One qubit and two modes with longitudinal and quadrature coupling

With Pauli matrices X, Y, Z and untruncated oscillators a and b, in units of a's quantum,
H = 0.25Z + a†a + 2b†b + 0.6Z(a + a†) + [0.4iYb† + h.c.].
Bound the ground energy E from below, by sums of squares and by constraints on the ground state's moments.

Bounds are rounded outwards (lower ones down, upper ones up). Gaps and percentages come from the printed numbers, unless stated otherwise.

H is real and commutes with Z(−1)^(b†b). A Ritz state with up to 8 quanta gives E ≤ −0.65491570, which is S ≈ 0.405 below the uncoupled level at −0.250. Dropping the squares A†A with A = 0.6Z + a and 2A†A with A = 0.2iY + b leaves −0.44 + 0.25Z, so E ≥ −0.6900, a gap of 0.087 S.

Any other squares A†A may be dropped too, if what remains acts on the qubit alone. Letting A combine a, a†, b, b† and qubit operators of the same symmetry gives −0.6751, closing 42% of that gap. Further terms in A, the best pair first, with the runners-up in brackets:
Xb and Xb†: −0.6572, 93% closed (in their place, the pair with Xa would reach about −0.6572 and that with iYb −0.6576).
Za and Za†: −0.65586, 97% closed (in their place, the pair with iYb would reach about −0.65637 and that with iYa −0.65680).
iYb and iYb†: −0.65548, 98% closed (in their place, the pair with Xa would reach about −0.65586 and that with iYa −0.65586).

Pruned and rounded, such a certificate is H = R + Σ Qᵢⱼvᵢ†vⱼ, with Q positive semidefinite and given by its lower triangle:
v = (1, Z, a, a†, Xb, Xb†),
Q = [0.123; 0.125, 0.518; −0.003, 0.584, 0.995; 0.003, 0.016, 0, 0.005; −0.028, −0.318, 0, −0.091, 1.984; 0.028, 0.082, 0.091, 0, 0, 0.016].
Expanding reproduces H's terms with oscillators, here up to adjoints:
Za: 0.584 + 0.016 = 0.6
iYb: −0.318 − 0.082 = −0.4
a†a: 0.995 + 0.005 = 1
b†b: 1.984 + 0.016 = 2
a: −0.003 + 0.003 = 0
Xb: −0.028 + 0.028 = 0
Xab: 0.091 − 0.091 = 0
What remains is R = −0.662, so E ≥ −0.662. This short version closes 80% of the first gap.

Allowing every A that is linear in the oscillators is the same as minimizing ⟨H⟩ over moments of degree 2 with all ⟨A†A⟩ ≥ 0, and gives −0.65548. An eigenstate also has ⟨[H, O]⟩ = 0, which that optimum violates. For example, with shares from unrounded bounds:
[H, Za] = −0.6 − Za + 0.8(Xab − Xb†a) has the mean 0.0042. Imposed alone, it closes 2.6% of what is left.
[H, iYb] = 0.4 + 0.5Xb − 2iYb + 1.2(Xab + Xa†b) has the mean −0.0010. Imposed alone, it closes under 1% of what is left.
[H, Xb] = 0.4Z − 2Xb + 0.5iYb + 1.2i(Yab + Ya†b) − 0.8(Zb² − Zb†b) has the mean 4.8e-4. Imposed alone, it closes under 1% of what is left.
A ground state has ⟨O†[H, O]⟩ ≥ 0 as well, since O cannot lower its energy. The cases that limit the fourth moments are
O = a²: ⟨1.2Za†²a + 2a†²a²⟩ ≤ 0.
O = ab: ⟨0.4iYa†b†a + 0.6Za†b†b + 3a†b†ab⟩ ≤ 0.
O = b²: ⟨0.8iYb†²b + 4b†²b²⟩ ≤ 0.

In the table O runs over the products whose commutator fits the degree, and ⟨Oᵢ†[H, Oⱼ]⟩ is a positive matrix.
constraints | moments | lower bound | gap/S | time
degree 2: squares | 17 | −0.65548 | 0.0014 | 10 ms
and [H, O] | 17 | −0.65539 | 0.0012 | 20 ms
and O†[H, O] | 17 | −0.65539 | 0.0012 | 20 ms
degree 4: squares alone | 75 | −0.65548 | 0.0014 | 50 ms
and O†[H, O] for O = a², ab, b² | 75 | −0.6549245 | 2.2e-5 | 50 ms
and [H, O] | 75 | −0.6549203 | 1.1e-5 | 50 ms
and O†[H, O] | 75 | −0.65491571 | 2.5e-8 | 90 ms
Squares of degree 4 alone gain nothing, as their quartic terms cannot cancel. The solver's residuals are bounded with the ground state's ‖aᵏψ‖ ≤ 0.6ᵏ and ‖bᵏψ‖ ≤ 0.2ᵏ, which follow from taking those powers for O. Maximizing ⟨H⟩ under the last row's constraints gives E ≤ −0.6549153 with no trial state.

With ⟨H⟩ held below the Ritz bound, the sixth row encloses these moments of the equal mixture of ground states:
moment | first row's optimum (uncertified) | proved
⟨Z⟩ | −0.971 | [−0.9729, −0.9728]
⟨Za⟩ | −0.577 | [−0.5757, −0.5756]
⟨iYb⟩ | 0.115 | [0.1138, 0.1139]
⟨a²⟩ | 0.346 | [0.3453, 0.3454]
⟨a†a⟩ | 0.342 | [0.3419, 0.3420]
⟨b†b⟩ | 0.015 | [0.0141, 0.0142]